Weighted clusters for the SU(4) Heisenberg model on the Lieb lattice

SU(4) spins, each with four colours, sit on the infinite Lieb lattice (a square lattice with an extra site on every bond). Its 2D cell has three sites (A, B1, B2), and B1(0,1) is B1 shifted by (0,1) cells. Each cell's four bonds are equivalent, with J = 1: A–B1, A–B1(0,1), A–B2, A–B2(1,0).
H = Σ J Pᵢⱼ counts each bond once. Pᵢⱼ swaps two sites' colours. Bound the ground-state energy per site, e.

Bounds are rounded outwards (lower ones down, upper ones up), and a tiny safety margin can shift even round values. Gaps and percentages come from the printed numbers.

Let p be the mean of ⟨P⟩ over the bonds. Then e = (4/3)p. The contents of Young diagrams with at most four rows show 4p ≥ −3 on a four-arm star (A, B1, B2, B1(0,1), B2(1,0)). Multiplying by 1/3 gives e ≥ −1.0000.

Any state bounds e from above. These repeat a unit along the given cell vectors, perhaps with commuting or disjoint gates on top, so that interval arithmetic can evaluate them on the infinite lattice.
optimized unit | repeated by | e ≤
three unentangled spins | (1,0) (0,1) | 10⁻⁶
one 8-site and one 7-site cluster | (2,−1) (1,2) | −0.6442
one 8-site and one 7-site cluster joined by five 2-site gates | (2,−1) (1,2) | −0.6800

For Anderson's cluster bound, spread one cell's total coupling, 4 for p, over the matching terms in a cluster, to make an operator W. Averaged over its symmetry copies, ⟨W⟩ = 3e in the ground state, so e ≥ λ/3 for its lowest eigenvalue λ. The weights can be tuned, and other terms added with weights that cancel over equivalent places, since neither changes that average. These are five of 28 clusters tried with tuned weights, each the best trade-off of bound and simplicity in its size range, except IV, picked as a weaker contrast:
I, A with its four neighbours: A, B1, B2, B1(0,1), B2(1,0)
II, A with its four neighbours and two further sites: A, B1, B1(0,1), B2, B2(1,0), A(1,0), A(−1,0)
III, A with its four neighbours and three further sites: A, B1, B1(0,1), B2, B2(1,0), A(0,−1), A(1,0), A(−1,0)
IV, an octagon: A, B1, A(0,−1), B2(0,−1), A(−1,−1), B1(−1,0), A(−1,0), B2
V, A with its four neighbours and four further sites: A, B1, B2, B1(0,1), B2(1,0), A(1,0), A(−1,0), A(0,1), A(0,−1)

The table has certified lower bounds on e, with the number of free weights in brackets. The gap is from a row's best bound to the best trial state's energy, relative to 1.0133, that state's depth below the infinite-temperature energy 1/3.
cluster | sites | bonds | equal weights | tuned weights | added pair terms | added three-site terms | gap | seconds
I | 5 | 4 | −1.0001 | none free | none free | none free | 32% | <0.1
II | 7 | 6 | −1.0084 | −0.9278 (2) | −0.9230 (3) | −0.9230 (5) | 24% | 0.5
III | 8 | 7 | −1.0038 | −0.9082 (4) | −0.9056 (10) | −0.9039 (27) | 22% | 2
IV | 8 | 8 | −1.1536 | none free | none free | none free | 47% | 0.2
V | 9 | 8 | −0.9811 | −0.8954 (1) | none free | not run | 21% | 0.8
On V, tuned weights close 28% of the gap from −0.9811 and added pair terms none. The 7 sites of II beat the 8 of IV by 0.2306.

Number the sites of V from 1 to 9. Each row's terms share its weight evenly.
for | terms | equal weight | mean in a ground state of that W | tuned weight
p | 1–2, 1–3, 1–4, 1–5 | 2 | −0.536 | 3.1
p | 2–9, 3–7, 4–8, 5–6 | 2 | −0.935 | 0.9
Equal weights let p be −0.935 on 2–9 but −0.536 on the equivalent 1–2. Tuning gives these two terms the weights 0.23 and 0.78, and both means become −0.671 in a mixture of the tuned W's lowest states. For the Young diagrams [4,2,2,1], [4,3,1,1], [3,3,2,1], [3,2,2,2], [5,2,1,1], W's lowest levels are −2.6866, −2.6829, −2.6532, −2.6491, −2.5121, and no other sector goes below the least of them. With these rounded weights, interval Cholesky factorization proves W ≥ −2.6866, so e ≥ −0.8956. The table's −0.8954 comes from a separate certificate, with the weights tuned to seven decimals.

The best lower bound is the table's entry for V with tuned weights, whose certificate isn't printed. So −0.8954 ≤ e ≤ −0.6800, which is 0.6800 to 0.8954 below the unentangled state's 0.